Extended Bose–Hubbard model on the square lattice at fixed chemical potential: moment bootstrap

Each site of the infinite square lattice holds any number of bosons, n = b†b. A site has 4 neighbours.
H = −Σ_⟨ij⟩ (b_i†b_j + h.c.) + (2/3) Σ_⟨ij⟩ n_i n_j + 3 Σ n_i(n_i − 1) − ½ Σ n_i.
Bound e, the lowest energy per site over all particle numbers.

Bounds and proved ranges are rounded outwards (lower ends down, upper ends up). Gaps come from the rounded bounds.

For a first lower bound, dropping (b_i − b_j)†(b_i − b_j) ≥ 0 and n_i n_j ≥ 0 from every bond leaves 3n(n − 1) − (9/2)n on each site. For n = 0, 1, 2, … this convex function starts 0, −9/2, −3, 9/2, so e ≥ −9/2.

Trial states give the upper bounds −1.556 from a mean-field product with ⟨n⟩ = 0.67 and |⟨b⟩| = 0.77; −1.615 from a product of clusters of 4 sites.

The bootstrap works with the moments of a large periodic lattice's ground state, which stays a ground state when averaged over the space group, complex conjugation and the global phase. Let 1 be a neighbour of site 0, and average over the choices. Then
e = −½⟨n⟩ + 3⟨b†²b²⟩ − 4⟨b₀†b₁⟩ + (4/3)⟨n₀n₁⟩.
Minimizing this under constraints that the ground state obeys gives a lower bound. For any operators O, the matrix ⟨O†O′⟩ is positive (positivity), and ⟨[H, O]⟩ = 0 (stationarity). As no O can lower the energy, the matrix G(O, O′) = ½⟨O†[H, O′] + O′†[H, O]⟩ is positive too (stability). For example,
G(b, b) = ½⟨n⟩ − 6⟨b†²b²⟩ + 4⟨b₀†b₁⟩ − (8/3)⟨n₀n₁⟩
G(b†, b†) = −1/2 + (85/6)⟨n⟩ + 6⟨b†²b²⟩ − 4⟨b₀†b₁⟩ + (8/3)⟨n₀n₁⟩
G(n, n) = 4⟨b₀†b₁⟩
G(b², b²) = −5⟨b†²b²⟩ − 12⟨b†³b³⟩ + 8⟨b₀†²b₀b₁⟩ − (16/3)⟨b₀†²b₁†b₀²b₁⟩
G(b†b², b†b²) = −(11/2)⟨b†²b²⟩ − (35/2)⟨b†³b³⟩ − 6⟨b†⁴b⁴⟩ + 8⟨b₀†²b₀b₁⟩ − (8/3)⟨b₀†²b₁†b₀²b₁⟩ + 4⟨b₀†³b₀²b₁⟩ − (8/3)⟨b₀†³b₁†b₀³b₁⟩
G(b†², b†²) = 10 + (308/3)⟨n⟩ + 77⟨b†²b²⟩ + 12⟨b†³b³⟩ − 16⟨b₀†b₁⟩ + (64/3)⟨n₀n₁⟩ − 8⟨b₀†²b₀b₁⟩ + (16/3)⟨b₀†²b₁†b₀²b₁⟩
G(b, b†b²) = −(11/2)⟨b†²b²⟩ − 6⟨b†³b³⟩ + 4⟨b₀†²b₀b₁⟩ − (8/3)⟨b₀†²b₁†b₀²b₁⟩

The first rung is positivity for the operators 1, b₀², b₀³, and b, b† and n on site 0 and its 4 neighbours. Later rungs add stationarity and stability, which grow with the moments in use, and these groups of operators with their adjoints (not counting any that the first rung has):
hops (8 operators): b_i†b_j, n_j on bonds at site 0
far (40 operators): b within three steps
two-step (28 operators): b_i†b_k for two-step paths that contain site 0
cubics (42 operators): b_i, n_i b_i, n_i b_j, b_i†b_j² on the hops' bonds
pairs (17 operators): b_i², b_i b_j there
quartics (25 operators): b_i†²b_i², b_i†²b_i b_j, n_i n_j there
integers: ⟨O†(n₀ − m)(n₀ − m − 1)O′⟩ is positive, for m = 0…3 and O of degree 2 or less
Each dual certificate is checked in interval arithmetic. Its residual is controlled by a priori bounds ⟨b†ᵏbᵏ⟩ ≤ 1.8, 1.4, 1.4, 1.6, … for k = 1, 2, …, which follow from G(bᵏ, bᵏ) ≥ 0.

Each row keeps the earlier constraints. Where there was a choice, the first column shows the gap that each candidate would leave, and the best was taken. Gaps to −1.615 are relative to the size of the best trial state's hopping energy, which is 2.42.
gap if added | added | moments | largest matrix | e ≥ | gap | seconds (other candidates excluded)
– | first rung | 9 | 6 | −3.167 | 64% | 0.03
– | stationarity and stability | 21 | 6 | −3.167 | 64% | 0.03
hops 19%, far 64%, two-step 34%, cubics 17%, pairs 64%, quartics 64%, integers 64% | cubics | 59 | 26 | −2.038 | 17% | 0.07
hops 14%, far 14%, two-step 15%, pairs 16%, quartics 16%, integers 17% | hops | 89 | 26 | −1.945 | 14% | 0.1
far 13%, two-step 11%, pairs 13%, quartics 12%, integers 13% | two-step | 114 | 42 | −1.876 | 11% | 0.1
far 8.9%, pairs 10%, quartics 8.3%, integers 9.4% | quartics | 445 | 67 | −1.816 | 8.3% | 0.9
far 6.9%, pairs 8.1%, integers 8.1% | far | 868 | 67 | −1.783 | 6.9% | 4
pairs 6.7%, integers 6.7% | integers | 878 | 67 | −1.778 | 6.7% | 4
– | pairs | 878 | 67 | −1.777 | 6.7% | 4
The last rung has 59 stationarity equations. Its gap is 11% without stability, 8.7% without two-step, 8.6% without hops, 8.1% without cubics, 8.0% without far, 7.9% without quartics, 6.8% without stationarity and still 6.7% without integers or without pairs.

Some optimal moments of the first and last rungs follow. They are uncertified, and quantities at an optimum use their unrounded values. Extremizing a moment on the last rung, with the energy held below the best trial state's, proves a range for it. A dash marks a first-rung moment that isn't in e.
moment | first rung | last rung | proved range
⟨n⟩ | 1.00 | 0.70 | 0.58 to 0.80
⟨b†²b²⟩ | 0.00 | 0.18 | 0.09 to 0.25
⟨b₀†b₁⟩ | 1.00 | 0.63 | 0.49 to 0.69
⟨n₀n₁⟩ | 1.00 | 0.42 | 0.25 to 0.55
⟨b†³b³⟩ | – | 0.022 | 0.0009 to 0.041
At the last optimum, G(b, b†b²)² ≤ G(b, b) G(b†b², b†b²) reads 0.322² ≤ 0.670 × 0.612. The density is strictly between 0 and 1, which excludes a Mott insulator of integer filling. In all, −1.777 ≤ e ≤ −1.615. Fitted to the last rung's moments, the operator A ≈ b₀ + 0.7n₀b₀ − 0.37 Σ_j b_j + 0.03n₀ Σ_j b_j + 0.073 Σ_j n_j b_j has ⟨A†A⟩ = 0.0020 before rounding, against 0.70 for its first term alone, so its square is a nearly tight constraint.

With stationarity, stability, cubics, hops and two-step added, at other chemical potentials:
coefficient of Σ n | e ≥ | trial state's e | ⟨n⟩
5/2 | −0.31 | −0.19 | 0.13 to 0.42
1 | −0.94 | −0.74 | 0.29 to 0.65
−2 | −3.10 | −2.78 | 0.63 to 1.04
−7/2 | −4.59 | −4.22 | 0.81 to 1.22